A wire network of seven cells at flux 1/6 per square

· 1 2 ·
3 4 5 5
6 6 6 5
7 6 · ·

Equal digits mark the unit squares of one cell, and thin wires follow the cells' outlines. With f = 1/6 flux quanta per square, bound the lowest eigenvalue λ of (−i d/ds − a)², where a is the vector potential along a wire and junctions are Kirchhoff. In a superconductor, λ sets the Little–Parks shift of Tc.

Bounds are rounded outwards (lower ones down, upper ones up). Percentages come from the printed bounds.

From the picture's lower left corner, the junctions are at A(2, 4), B(1, 3), C(2, 3), D(3, 3), E(0, 2), F(1, 2), G(2, 2), H(0, 1), I(3, 1), J(1, 0). A ring of length P whose flux is δ from an integer costs at least (2πδ/P)². Share out each wire's kinetic energy among rings:

cells enclosed | wires | P | flux | level | share | share×level ≥
1 | AB AC BC | 4 | 1/6 | π²/144 | 1/2 | 0.0342
5 | CD CG DI GI | 8 | 1/2 | π²/64 | 1/4 | 0.0385
6 | EF EH FG GI HJ IJ | 10 | 2/3 | π²/225 | 1/4 | 0.0109
7 | HJ HJ′ | 4 | 1/6 | π²/144 | 1/2 | 0.0342
1, 2, 4 | AB AD BF CD CG FG | 8 | 1/2 | π²/64 | 1/4 | 0.0385
1, 3, 4 | AB AC BE CG EF FG | 8 | 1/2 | π²/64 | 1/4 | 0.0385
2, 5, 6, 7 | AC AD CG DI EF EH FG HJ′ IJ | 16 | 3/2 | π²/256 | 1/4 | 0.0096
3, 4, 5, 6 | BC BE CD DI EH HJ IJ | 14 | 3/2 | π²/196 | 1/4 | 0.0125
4, 5, 6, 7 | BC BF CD DI EF EH HJ′ IJ | 14 | 3/2 | π²/196 | 1/4 | 0.0125

No wire's shares may exceed 1 in all, and each wire collects share×level from every ring through it. The phase θ is for later.

wire | cells beside it | ℓ | θ = 2πf∫x dy | share used | cost per probability
AB | 1 | 2 | −π/3 | 1 | 0.0342 + 0.0385 + 0.0385 = 0.1112
AC | 1, 2 | 1 | −2π/3 | 1 | 0.0342 + 0.0385 + 0.0096 = 0.0823
AD | 2 | 2 | −π | 1/2 | 0.0385 + 0.0096 = 0.0481
BC | 1, 4 | 1 | 0 | 1 | 0.0342 + 0.0125 + 0.0125 = 0.0592
BE | 3 | 2 | 0 | 1/2 | 0.0385 + 0.0125 = 0.0510
BF | 3, 4 | 1 | −π/3 | 1/2 | 0.0385 + 0.0125 = 0.0510
CD | 2, 5 | 1 | 0 | 1 | 0.0385 + 0.0385 + 0.0125 + 0.0125 = 0.1020
CG | 4, 5 | 1 | −2π/3 | 1 | 0.0385 + 0.0385 + 0.0385 + 0.0096 = 0.1251
DI | 5 | 4 | −8π/3 | 1 | 0.0385 + 0.0096 + 0.0125 + 0.0125 = 0.0731
EF | 3, 6 | 1 | 0 | 1 | 0.0109 + 0.0385 + 0.0096 + 0.0125 = 0.0715
EH | 6 | 1 | 0 | 1 | 0.0109 + 0.0096 + 0.0125 + 0.0125 = 0.0455
FG | 4, 6 | 1 | 0 | 1 | 0.0109 + 0.0385 + 0.0385 + 0.0096 = 0.0975
GI | 5, 6 | 2 | −π | 1/2 | 0.0385 + 0.0109 = 0.0494
HJ | 6, 7 | 2 | −π/3 | 1 | 0.0109 + 0.0342 + 0.0125 = 0.0576
HJ′ | 7 | 2 | 0 | 1 | 0.0342 + 0.0096 + 0.0125 = 0.0563
IJ | 6 | 3 | −2π/3 | 1 | 0.0109 + 0.0096 + 0.0125 + 0.0125 = 0.0455

The cheapest wire bounds the whole, so λ ≥ 0.0455, set by EH and IJ. From above, London's trial state has constant modulus. If its phase winds (0, 0, 0, 0, 1, 1, 0) times around the cells, its loop currents 2πj obey Kirchhoff's equations, with lengths as resistances and winding − flux as the source:

4j₁ − j₂ − j₄ = −1/6
−j₁ + 4j₂ − j₅ = −1/6
4j₃ − j₄ − j₆ = −1/6
−j₁ − j₃ + 4j₄ − j₅ − j₆ = −1/6
−j₂ − j₄ + 8j₅ − 2j₆ = 1 − 1/2
−j₃ − j₄ − 2j₅ + 10j₆ − 2j₇ = 1 − 2/3
−2j₆ + 4j₇ = −1/6

Thus j ≈ (−0.06409, −0.04295, −0.04570, −0.04672, 0.05894, 0.03061, −0.02636), and Σj×(right side) ≈ 0.07731. Times 4π², over the total length 27, this gives λ ≤ 0.1131. The windings (0, 0, 0, 0, 0, 1, 0) give the next-lowest value, 0.1582.

Solving on each wire gives an exact count. The levels below k² number Σ⌊kℓ/π⌋ plus the negative pivots of the Hermitian matrix with diagonal Σ cot kℓ and off-diagonals −Σexp(iθ)/sin kℓ.

Here every kℓ is below π, so only the pivots count.

k | pivots, A to J | count
0.3078 | 5.97, 8.62, 9.02, 2.73, 7.25, 5.77, 3.64, 3.67, 1.60, 0.0022 | 0
0.3079 | 5.97, 8.61, 9.02, 2.73, 7.24, 5.76, 3.63, 3.67, 1.60, −0.00022 | 1

The count gives 0.094740 ≤ λ ≤ 0.094803. The rings reach 48% of that upper bound, and London's exceeds it by 19%.

The three methods at this and other fields:

flux f | rings' bound, best shares | λ | London's bound | windings
1/16 | 0.0294 | 0.0499 to 0.0500 | 0.0546 | (0, 0, 0, 0, 0, 0, 0)
1/8 | 0.0439 | 0.0827 to 0.0828 | 0.0945 | (0, 0, 0, 0, 0, 1, 0)
1/6 | 0.0478 | 0.094740 to 0.094803 | 0.114 | (0, 0, 0, 0, 1, 1, 0)
3/16 | 0.0500 | 0.0928 to 0.0929 | 0.115 | (0, 0, 0, 0, 1, 1, 0)
1/4 | 0.0591 | 0.113 to 0.114 | 0.193 | (0, 0, 0, 0, 1, 1, 0)
3/8 | 0.0686 | 0.141 to 0.142 | 0.326 | (1, 0, 0, 0, 1, 2, 0)
1/2 | 0.0798 | 0.161 to 0.162 | 0.384 | (0, 1, 0, 1, 1, 2, 1)